Band minimum with Rashba spin–orbit coupling, in a hexagonal lattice with plane group p31m

A spin-½ particle in the infinite plane has H = p² + 0.6 p₁σy − 0.6 p₂σx + V, where p₁ and p₂ are the components of −i∇ along ∇x and across it (on the side of ∇y), and

V = −0.2 C₁ − 0.2 C₂ − 0.1 C₃ + 0.1 C₄
C₁ = cos x + cos y + cos(x − y)
C₂ = cos(2x − y) + cos(x − 2y) + cos(x + y)
C₃ = sin(2x − y) − sin(x − 2y) − sin(x + y)
C₄ = sin(3x − 2y) + sin(3x − y) − sin(2x − 3y) − sin(2x + y) − sin(x − 3y) − sin(x + 2y)

The coordinates are the phases bᵢ·r of the cell's reciprocal basis, so ∇² = ∂x² + ∂x∂y + ∂y², with energies in units of ħ²b₁²/2m. Reciprocal vectors G = (h, j) have integer entries, and |G|² = h² + hj + j². Bound its least energy E₁ over all Bloch vectors.

Bounds are rounded outwards (lower ones down, upper ones up), and squared distances are rounded up. Percentages come from the printed numbers.

Term by term V ≥ −(0.2×3 + 0.2×3 + 0.1×3 + 0.1×6) = −2.1, and subdividing the cell proves V ≥ v = −1.21. First bound E₀, the least energy of p² + V, whose eigenfunction is positive and so fully symmetric.

function | t = p² | mean square
f₁ = 1 | 0 | 1
f₂ = cos x + cos y + cos(x − y) | 1 | 3/2
f₃ = cos(2x − y) + cos(x − 2y) + cos(x + y) | 3 | 3/2
f₄ = sin(2x − y) − sin(x − 2y) − sin(x + y) | 3 | 3/2
f₅ = cos 2x + cos 2y + cos(2x − 2y) | 4 | 3/2
f₆ = cos(3x − 2y) + cos(3x − y) + cos(2x − 3y) + cos(2x + y) + cos(x − 3y) + cos(x + 2y) | 7 | 3
f₇ = sin(3x − 2y) + sin(3x − y) − sin(2x − 3y) − sin(2x + y) − sin(x − 3y) − sin(x + 2y) | 7 | 3
f₈ = sin(4x − 2y) − sin(2x − 4y) − sin(2x + 2y) | 12 | 3/2
f₉ = sin(4x − 3y) + sin(4x − y) − sin(3x − 4y) − sin(3x + y) − sin(x − 4y) − sin(x + 3y) | 13 | 3

C₁f₁ = f₂
C₂f₁ = f₃
C₃f₁ = f₄
C₄f₁ = f₇
Vf₁ = −0.2 f₂ − 0.2 f₃ − 0.1 f₄ + 0.1 f₇
C₁f₂ = (3/2) f₁ + f₂ + f₃ + (1/2) f₅
C₂f₂ = f₂ + f₅ + (1/2) f₆
C₃f₂ = (1/2) f₇
C₄f₂ = f₄ + (1/2) f₇ + f₈ + (1/2) f₉
Vf₂ = −0.3 f₁ − 0.4 f₂ − 0.2 f₃ + 0.1 f₄ − 0.3 f₅ − 0.1 f₆ + 0.1 f₈ + 0.05 f₉

Orthogonal to f₁ and f₂, p² + V ≥ t + v ≥ 3 − 1.21 = 1.79. So E = −0.146 is a lower bound if the Schur complement of p² + V − E on f₁ and f₂ is nonnegative. Each other function lowers that by at most the product of its couplings over t + v − E, which leaves [[a, b], [b, c]], with
a = 0.146 − 0.075/1.936 − 0.03/5.936 ≥ 0.1022
c = 1.119 − 0.075/1.936 − 0.135/2.936 − 0.03/5.936 − 0.015/10.936 − 0.0075/11.936 ≥ 1.0272
|b| = |−0.3 − 0.045/1.936| ≤ 0.3233
As a > 0 and ac ≥ b², E₀ ≥ −0.146. From above, f₁ + u f₂ has energy (−0.6 u + 0.9 u²)/(1 + 1.5 u²), and u = 0.29 gives E₀ ≤ −0.087. More functions give −0.1276 ≤ E₀ ≤ −0.1275.

Without V the least energy is min [p² − 0.6 |p|] = −0.09, so E₁ ≥ −1.300. Multiplying the minimizing spinor plane wave by that eigenfunction gives E₁ ≤ E₀ − 0.09 ≤ −0.217. Completing squares, H = (p₁ + 0.3σy)² + (p₂ − 0.3σx)² − 0.18 + V. A gauge field, even a matrix one, can't bring the kinetic energy below that of the spinor's modulus, so this diamagnetic inequality gives E₁ ≥ E₀ − 0.18 ≥ −0.308. Or give a share s of p² to the spin terms and the rest to V, and add the two parts' least energies. These rows include the best of s = 0.1, 0.2, …, 0.9:

s | spin part ≥ | lattice part ≥ | E₁ ≥
0.2 | −0.450 | −0.171 | −0.621
0.4 | −0.225 | −0.245 | −0.470
0.6 | −0.150 | −0.371 | −0.521

V's symmetries, with the spin turned to match, and time reversal leave 1/12 of the zone, a triangle with corners Γ = (0, 0), M = (1/2, 0) and K = (1/3, 1/3). Keep 146 spinor waves, and use H ≥ p² − 0.6 |p| − 1.21 on the rest, with |p| ≥ |G| − max |k|, in a Schur complement at energy 0.4, to get a lower matrix. Cut the domain into cells, and let μ be the lower matrix's least eigenvalue at k, which is at most the lowest band there. For any point c, μ − |k − c|² is concave in k, so its least value at the corners bounds the whole cell. With rounded entries, eight triangles give E₁ ≥ −0.254:

corners | μ there | c | squared distance to c | least difference
Γ, (1/4, 0), (1/6, 1/6) | −0.197, −0.244, −0.247 | (0.17, 0.1) | 0.056, 0.009, 0.005 | −0.253
(1/6, 1/6), (1/3, 1/12), (1/4, 1/4) | −0.247, −0.244, −0.242 | (0.24, 0.16) | 0.005, 0.008, 0.010 | −0.252
(1/4, 0), (7/24, 1/24), (1/6, 1/6) | −0.244, −0.247, −0.247 | (0.22, 0.1) | 0.008, 0.005, 0.004 | −0.252
(1/4, 0), (3/8, 0), (1/3, 1/12) | −0.244, −0.244, −0.244 | (0.29, 0.04) | 0.005, 0.006, 0.006 | −0.250
(1/4, 1/4), (1/3, 1/12), K | −0.242, −0.244, −0.225 | (0.33, 0.17) | 0.007, 0.008, 0.028 | −0.253
(7/24, 1/24), (1/3, 1/12), (1/6, 1/6) | −0.247, −0.244, −0.247 | (0.24, 0.11) | 0.004, 0.007, 0.005 | −0.252
(1/3, 1/12), M, K | −0.244, −0.226, −0.225 | (0.34, 0.16) | 0.007, 0.026, 0.029 | −0.254
(3/8, 0), M, (1/3, 1/12) | −0.244, −0.226, −0.244 | (0.35, 0.04) | 0.002, 0.019, 0.002 | −0.246

Ritz's value at about (0.188, 0.184), found by the bisection below, gives E₁ ≤ −0.247051. The slack is the distance to the best upper bound, as a share of E₀ − E₁ ≈ 0.120. Now bisect the worst cell repeatedly, each half keeping its parent's bound if that is better. Here the corner values and distances aren't rounded.

method | E₁ ≥ | slack | time
diamagnetic | −0.308 | 51% | –
sharing, s = 0.4 | −0.470 | 186% | –
one triangle | −0.296 | 41% | 29 ms
eight triangles | −0.2515 | 3.7% | 0.3 s
30 triangles | −0.24778 | 0.61% | 1.2 s
120 triangles | −0.247055 | 0.0033% | 4.3 s

So −0.247055 ≤ E₁ ≤ −0.247051. At Γ the band is at least −0.197, so the minimum isn't there. The spin terms gain between 1.32 and 1.33 times what they do without V. At other couplings:

spin–orbit terms times | E₀ − E₁ | without V | a near-best k
0.5 | [0.028, 0.029] | 0.023 | (0.09, 0.09)
1 | [0.119, 0.120] | 0.090 | (0.19, 0.18)
1.5 | [0.278, 0.280] | 0.203 | (0.31, 0.31)